A moment bootstrap for the extended Hubbard model on a branched chain with four sites per cell at n = 1

Spin-½ electrons move on an infinite one-dimensional lattice with sites A, B, C and D in each cell. Each cell's bonds, with the far end's cell offset in brackets, are of four types:
  α: A–B
  β: A–C
  γ: B–D
  δ: C–C(1)
Coordination numbers are 2 for A and B, 3 for C, and 1 for D.

  H = Σ_bonds [−t T_ij + V q_i q_j] + Σ_sites (U/2) q_i²,

with T_ij = Σ_σ (c†_iσ c_jσ + h.c.) and q_i = n_i − 1. Here t = 1, V = 1 and U = 6. There is n = 1 electron per site, and e is the ground-state energy per site. Which families of operators raise the lower bound on e most?

Bounds on e are rounded outwards (lower ones down, upper ones up). Gaps and percentages come from the rounded bounds.

For any operators O_a, the matrix ⟨O_a† O_b⟩ is positive semidefinite. The expectation values (moments) of a ground state averaged over the symmetries of H, particle–hole included, obey this. So the least energy of all symmetric moments that do, and that have the given density, is a lower bound, which a sum of squares certifies. Sites are named by position, so B1 is site B of cell 1. The equations of motion
  [c↑(A0), H] = 6(n↓(A0) − ½) c↑(A0) − [c↑(B0) + c↑(C0)] + [q(B0) + q(C0)] c↑(A0),
  [c↑(B0), H] = −[c↑(A0) + c↑(D0)] + 6(n↓(B0) − ½) c↑(B0) + [q(A0) + q(D0)] c↑(B0),
  [c↑(C1), H] = −[c↑(C0) + c↑(A1) + c↑(C2)] + 6(n↓(C1) − ½) c↑(C1) + [q(C0) + q(A1) + q(C2)] c↑(C1)
suggest which O to try.

Positive density matrices on single bonds, kept throughout, give e ≥ −1.2361. At that optimum the amplitudes g = ⟨c†_i↑ c_j↑⟩ around site C have Σg² = 3 × 0.4472² ≈ 0.600, above Pauli's limit ⟨n↑⟩(1 − ⟨n↑⟩) = 0.500 × 0.500 ≈ 0.250. Operators are taken from windows: those of radius 0 to 6, counted in bonds, around the site D0 hold 1, 2, 3, 4, 6, 10 and 16 sites. Taking as O every c_i and c†_i in the largest window gives −0.9656. That optimum has Σg² = 0.308² + 2 × 0.245² ≈ 0.215. The site is empty, spin up, spin down or doubly occupied with probabilities 0.054, 0.446, 0.446 and 0.054, for which Cauchy–Schwarz allows 0.446(√0.054 + √0.054)² ≈ 0.096, so no state has these moments. Adding b_iσ = (2n_i,−σ − 1)c_iσ gives −0.6604. With windows of radius 0, 1, 2, 3, 5 and 6 this bound is −1.2361, −1.2361, −1.0553, −0.9302, −0.6651 and −0.6604.

Upper bounds come from trial states. Uncorrelated sites, filled at random so as to minimize just the on-site terms, have energy 0. A Hartree–Fock state in a doubled cell (local spins up to 0.46, hardly any net spin) gives e ≤ −0.3777. Matrix-product states of bond dimension 16, 40 and 100 give e ≤ −0.4541, −0.4747 and −0.4759. A gap is the distance from a lower bound to −0.4759, relative to the energy 0.4759 gained over the uncorrelated sites.

Each round now tries every remaining family and keeps the best. One-site operators fill the window of radius 5, and the others that of radius 4, which has 5 bonds. Here a pair i, j is a bond; a triple i, j, k is any three connected sites; l is two bonds from i; S is the spin. Adjoints and all spin components are included. The 4-site ρ is the density matrix of the sites A0 B0 C0 D0 and C0 A1 C1 C2. A ground state also has ⟨[H, O]⟩ = 0, which is tried for number-conserving O of low degree whose equation needs no new moments. Each entry is the rise of the rounded lower bound, in percent of the distance 0.1845 from −0.6604 to the upper bound, and 0 stands for anything under 0.05.
family | new moments at first | round 1 | round 2 | round 3 | round 4 | round 5 | round 6
{n_i, n_i², S_i, c†_i c_j} | 96 | 44.9 | 5.4 | 1.8 | 1.1 | 0.8 | 0.2
{c_i c_i, c_i c_j} | 31 | 0 | 1.7 | 1.1 | 0.8 | 0.5 | 0
q_i c_j | 80 | 49.2 | 1.5 | 2.3 | kept | kept | kept
S_i c_j | 86 | 51.7 | 6.8 | 1.9 | 1.7 | kept | kept
c†_i c_j c_j | 77 | 6.6 | 0.9 | 0.1 | 0.5 | 1.2 | 0.7
S_i S_j | 17 | 0 | 0 | 0 | 0 | 0 | 0
{c†_i b_j, b†_i b_j} | 91 | 3.7 | 0 | 0 | 0 | 0 | 0
S_i b_j | 86 | 46.2 | 3.6 | 1.1 | 0.8 | 2.0 | kept
q_i q_j c_k | 218 | 0.2 | 0.4 | 0 | 0.1 | 0.9 | 0.5
S_i c_l | 94 | 9.4 | 4.1 | 1.2 | 1.1 | 1.7 | 2.1
4-site ρ | 712 | 73.2 | kept | kept | kept | kept | kept
⟨[H, O]⟩ = 0 | 0 | no equations | 7.0 | kept | kept | kept | kept
Once 4-site ρ is in, the gain from ⟨[H, O]⟩ = 0 grows from 0% to 7.0%. Once 4-site ρ is in, the gain from {c_i c_i, c_i c_j} grows from 0% to 1.7%. Most of what q_i c_j offered in round 1 is also supplied by 4-site ρ. Most of what S_i c_j offered in round 1 is also supplied by 4-site ρ.

In the ladder each row adds to those above it. The last columns are some uncertified means at one optimum. Sums and limits use their unrounded values.
added | moments | largest matrix | seconds for this solve alone | lower bound | gap | T_ij on α | T_ij on β | T_ij on γ | T_ij on δ | S_i·S_j on α | Σg² | its Cauchy–Schwarz limit
bonds only | 28 | 4 | <0.1 | −1.2361 | 160% | 1.789 | 1.789 | 1.789 | 1.789 | −0.543 | 0.600 | 0.200
c_i | 41 | 16 | <0.1 | −0.9656 | 103% | 1.295 | 1.232 | 1.295 | 0.980 | −0.661 | 0.215 | 0.096
b_i | 86 | 32 | <0.1 | −0.6604 | 39% | 1.010 | 1.042 | 1.133 | 0.825 | −0.421 | 0.153 | 0.171
4-site ρ | 798 | 36 | 0.8 | −0.5253 | 10% | 0.889 | 1.000 | 0.985 | 0.764 | −0.349 | 0.135 | 0.156
⟨[H, O]⟩ = 0 | 798 | 36 | 0.8 | −0.5124 | 7.7% | 0.730 | 0.932 | 1.072 | 0.845 | −0.271 | 0.144 | 0.170
q_i c_j | 850 | 42 | 1 | −0.5082 | 6.8% | 0.698 | 0.937 | 1.091 | 0.790 | −0.255 | 0.133 | 0.163
S_i c_j | 914 | 52 | 0.7 | −0.5051 | 6.1% | 0.699 | 0.944 | 1.088 | 0.761 | −0.256 | 0.128 | 0.160
S_i b_j | 994 | 62 | 1 | −0.5015 | 5.4% | 0.704 | 0.940 | 1.085 | 0.758 | −0.258 | 0.127 | 0.161
S_i c_l | 1090 | 72 | 1 | −0.4977 | 4.6% | 0.706 | 0.935 | 1.082 | 0.750 | −0.259 | 0.125 | 0.161
all the others at once | 1556 | 97 | 3 | −0.4957 | 4.2% | 0.697 | 0.912 | 1.090 | 0.756 | −0.253 | 0.123 | 0.160
A spin with three neighbours has Σ_j S_i·S_j ≥ −1.25. In the row 'b_i', site C holds a spin with probability 0.781, which allows −0.976, yet the sum is −1.097. The later rows respect this to 0.01 at that site.

From the bound −0.4977 after round 6, leaving out c_i costs 0.0104; 4-site ρ costs 0.0088; S_i c_j costs 0.0061; b_i costs 0.0053; S_i b_j costs 0.0042; S_i c_l costs 0.0038; q_i c_j costs 0.0025; ⟨[H, O]⟩ = 0 costs 0.0017.

The gap 0.0198 of the best bound splits among the terms of H by the difference of their uncertified means:
term | coefficient per site | mean in the bound | in the best trial state | part of the gap
q_i² on A | 0.75 | 0.13781 | 0.14293 | 0.00384
q_i² on B | 0.75 | 0.15005 | 0.14968 | −0.00028
q_i² on C | 0.75 | 0.19929 | 0.18029 | −0.01425
q_i² on D | 0.75 | 0.09900 | 0.10185 | 0.00214
T_ij on α bonds | −0.25 | 0.69704 | 0.66255 | 0.00862
q_i q_j on α bonds | 0.25 | −0.05463 | −0.05118 | 0.00086
T_ij on β bonds | −0.25 | 0.91170 | 0.97347 | −0.01544
q_i q_j on β bonds | 0.25 | −0.07265 | −0.07943 | −0.00170
T_ij on γ bonds | −0.25 | 1.09000 | 1.11856 | −0.00714
q_i q_j on γ bonds | 0.25 | −0.09236 | −0.09505 | −0.00067
T_ij on δ bonds | −0.25 | 0.75639 | 0.60265 | 0.03844
q_i q_j on δ bonds | 0.25 | −0.06615 | −0.04509 | 0.00527
These approximate parts add up to 0.01969.

Result: −0.4957 ≤ e ≤ −0.4759, a gap of 4.2%. The best mean-field energy found, −0.3777, is too high by 0.0982 to 0.1180.